Forces and potentials from energy bounds for ¹A₁′, ³A₂″ and ³E′ in He₅⁸⁺ (trigonal bipyramid, R = 1.25 bohr)

Two electrons move in the continuum around fixed nuclei: He(1) and He(2) are the poles of a trigonal bipyramid with every edge R, and He(3), He(4) and He(5) go round its equator, where R = 1.25. In atomic units Ĥ = h₁ + h₂ + 1/r₁₂, with h = −∇²/2 − 2/r_He(1) − 2/r_He(2) − 2/r_He(3) − 2/r_He(4) − 2/r_He(5). Energies omit the nuclear repulsion, 9·4/1.25 + 4/2.041 ≈ 30.760. The point group is D3h, with He(1) at (0, 0, 1.02) and He(3) at (0.72, 0, 0) and the others placed by symmetry. In each of the sectors ¹A₁′ (totally symmetric), ³A₂″ (transforming like z) and ³E′ (transforming like x), the levels are E₀ ≤ E₁ ≤ …, with each multiplet counted once. What does an enclosure of E₀ prove about the exact state?

Bounds are rounded outwards (lower ones and ρ down, upper ones up), and the factor 2λ + 2c − s is rounded up. Relative widths come from the printed numbers.

Certified lower bounds on the levels of h include −9.663 (1a₁′), −7.647 (1a₂″), −7.381 (1e′), −6.275 (2a₁′), −4.647 (2e′) and −3.860 (2a₂″). Their sums bound the levels of Ĥ, as the repulsion is positive. Bazley's projection, 1/r₁₂ ≥ (Q r₁₂ Q)⁻¹ with Q spanned by the pairs of 20 orbitals, restores part of it:

sector | some low configurations without repulsion | Bazley's E₀ ≥ | Bazley's E₁ ≥
¹A₁′ | (1a₁′)² −19.326, 1a₁′ 2a₁′ −15.938, (1a₂″)² −15.294 | −18.239 | −15.157
³A₂″ | 1a₁′ 1a₂″ −17.310, 1a₂″ 2a₁′ −13.922, 1a₁′ 2a₂″ −13.523 | −16.562 | −13.329
³E′ | 1a₁′ 1e′ −17.044, 1a₁′ 2e′ −14.310, 1e′ 2a₁′ −13.656 | −16.247 | −13.614

A normalized ψ of K correlated Gaussians has λ = ⟨Ĥ⟩ and r = (Ĥ − λ)ψ. Even with half its kinetic energy, h is certified to stay above −11.8. So with T the electrons' kinetic energy and any s > 0, Ĥ + c ≥ (T + s)/2 for c = 23.6 + s/2. Given ρ ≤ E₁ and μ ≥ ⟨r|(Ĥ + c)⁻¹|r⟩, the weighted Temple inequality bounds λ − E₀ by ε = μ(ρ + c)/(ρ − λ). Where Bazley's bound on E₀ is closer, ε is the distance to that. The part χ of ψ orthogonal to the exact state lies above ρ and has ⟨χ|Ĥ − E₀|χ⟩ ≤ ε, so ‖χ‖² ≤ b = ε/(ρ − λ) and ⟨χ|T|χ⟩ ≤ τ = 2ε + (2λ + 2c − s)b. By hydrogen's inequality ⟨χ|1/r|χ⟩ ≤ ‖χ‖‖∇χ‖, its 1/r₁₂ is at most √(bτ), and its Σ1/r over both electrons twice that. For an operator A ≥ 0, √⟨A⟩ obeys the triangle inequality, so the exact mean lies between the two values (√⟨ψ|A|ψ⟩ ± √⟨χ|A|χ⟩)², once the larger is divided by 1 − b. Each step is rounded outwards, with μ covering the rounding of λ, and each ± has one more unit in its last digit for the rounding of the root before it. Each Σ1/r is averaged over equivalent centres.

¹A₁′ has ρ = −15.157, s = 5 and c = 26.1. Some smaller bases give:

K | λ | μ | ε | b | τ | √(T in ψ) ± √τ | exact T
8 | −18.166 | 0.0340 | 0.073 | 0.0243 | 0.411 | 2.004 ± 0.643 | [1.8, 7.2]
16 | −18.1789 | 0.00765 | 0.0278 | 0.00920 | 0.156 | 2.008 ± 0.396 | [2.5, 5.9]
32 | −18.18190 | 0.00113 | 0.00409 | 0.00136 | 0.0230 | 2.010 ± 0.153 | [3.4, 4.7]

At K = 64 (38 s), λ = −18.182290 and μ = 0.000136. Rounding up, ε = 0.000492, b = 0.000492/3.025290 = 0.000163, τ = 2·0.000492 + 10.84·0.000163 = 0.00276 and √(bτ) = 0.000671.

A | mean in ψ | its root ± √(bound in χ) | exact mean | relative width
T | 4.03951 | 2.0099 ± 0.0527 | [3.83, 4.26] | 11%
1/r₁₂ | 1.07529 | 1.0370 ± 0.0261 | [1.02, 1.14] | 11%
Σ1/r_He(1) | 2.00813 | 1.4171 ± 0.0368 | [1.90, 2.12] | 11%
Σ1/r_He(3) | 2.54409 | 1.5950 ± 0.0368 | [2.42, 2.67] | 9.8%

³A₂″ has ρ = −13.329, s = 5 and c = 26.1. Some smaller bases give:

K | λ | μ | ε | b | τ | √(T in ψ) ± √τ | exact T
16 | −16.5392 | 0.00665 | 0.0228 | 0.00711 | 0.147 | 2.277 ± 0.385 | [3.5, 7.2]
32 | −16.54167 | 0.000948 | 0.00377 | 0.00118 | 0.0243 | 2.278 ± 0.157 | [4.4, 6.0]
64 | −16.542006 | 0.000110 | 0.000438 | 0.000137 | 0.00282 | 2.2778 ± 0.0533 | [4.94, 5.44]

At K = 128 (140 s), λ = −16.5420419 and μ = 1.47×10⁻⁵. Rounding up, ε = 0.0000585, b = 0.0000585/3.2130419 = 1.83×10⁻⁵, τ = 2·0.0000585 + 14.12·1.83×10⁻⁵ = 0.000376 and √(bτ) = 8.30×10⁻⁵.

A | mean in ψ | its root ± √(bound in χ) | exact mean | relative width
T | 5.18861 | 2.2779 ± 0.0195 | [5.10, 5.28] | 3.5%
1/r₁₂ | 0.748291 | 0.86504 ± 0.00913 | [0.732, 0.765] | 4.4%
Σ1/r_He(1) | 2.42962 | 1.5587 ± 0.0130 | [2.389, 2.471] | 3.4%
Σ1/r_He(3) | 2.12674 | 1.4583 ± 0.0130 | [2.088, 2.165] | 3.6%

³E′ has ρ = −13.614, s = 5 and c = 26.1. Some smaller bases give:

K | λ | μ | ε | b | τ | √(T in ψ) ± √τ | exact T
16 | −16.2167 | 0.00996 | 0.0303 | 0.0117 | 0.234 | 2.393 ± 0.485 | [3.6, 8.4]
32 | −16.22053 | 0.00150 | 0.00719 | 0.00276 | 0.0552 | 2.394 ± 0.236 | [4.6, 7.0]
64 | −16.22108 | 0.000231 | 0.00111 | 0.000426 | 0.00851 | 2.3940 ± 0.0924 | [5.29, 6.19]

At K = 128 (130 s), λ = −16.221159 and μ = 4.36×10⁻⁵. Rounding up, ε = 0.000209, b = 0.000209/2.607159 = 8.02×10⁻⁵, τ = 2·0.000209 + 14.76·8.02×10⁻⁵ = 0.00161 and √(bτ) = 0.000360.

A | mean in ψ | its root ± √(bound in χ) | exact mean | relative width
T | 5.73138 | 2.3940 ± 0.0403 | [5.53, 5.93] | 7.0%
1/r₁₂ | 0.80405 | 0.8967 ± 0.0191 | [0.770, 0.839] | 8.6%
Σ1/r_He(1) | 1.77683 | 1.3330 ± 0.0270 | [1.70, 1.85] | 8.4%
Σ1/r_He(3) | 2.60821 | 1.6150 ± 0.0270 | [2.52, 2.70] | 6.9%

The total energy E is E₀ ∈ [λ − ε, λ] plus the centres' own [30.7595, 30.7596]. The virial theorem gives the force on a uniform stretch, −R dE/dR = E + ⟨T⟩:

state | E | E + ⟨T⟩ | dE/dR | the frame tends to
¹A₁′ | [12.5767, 12.5774] | [16.4067, 16.8374] | [−13.47, −13.12] | expand
³A₂″ | [14.2173, 14.2176] | [19.3173, 19.4976] | [−15.60, −15.45] | expand
³E′ | [14.5381, 14.5385] | [20.0681, 20.4685] | [−16.38, −16.05] | expand

The exact means are ordered (with overlapping ones in braces) as follows.
T: ¹A₁′ < ³A₂″ < ³E′
1/r₁₂: ³A₂″ < ³E′ < ¹A₁′
Σ1/r_He(1): ³E′ < ¹A₁′ < ³A₂″
Σ1/r_He(3): ³A₂″ < {¹A₁′, ³E′}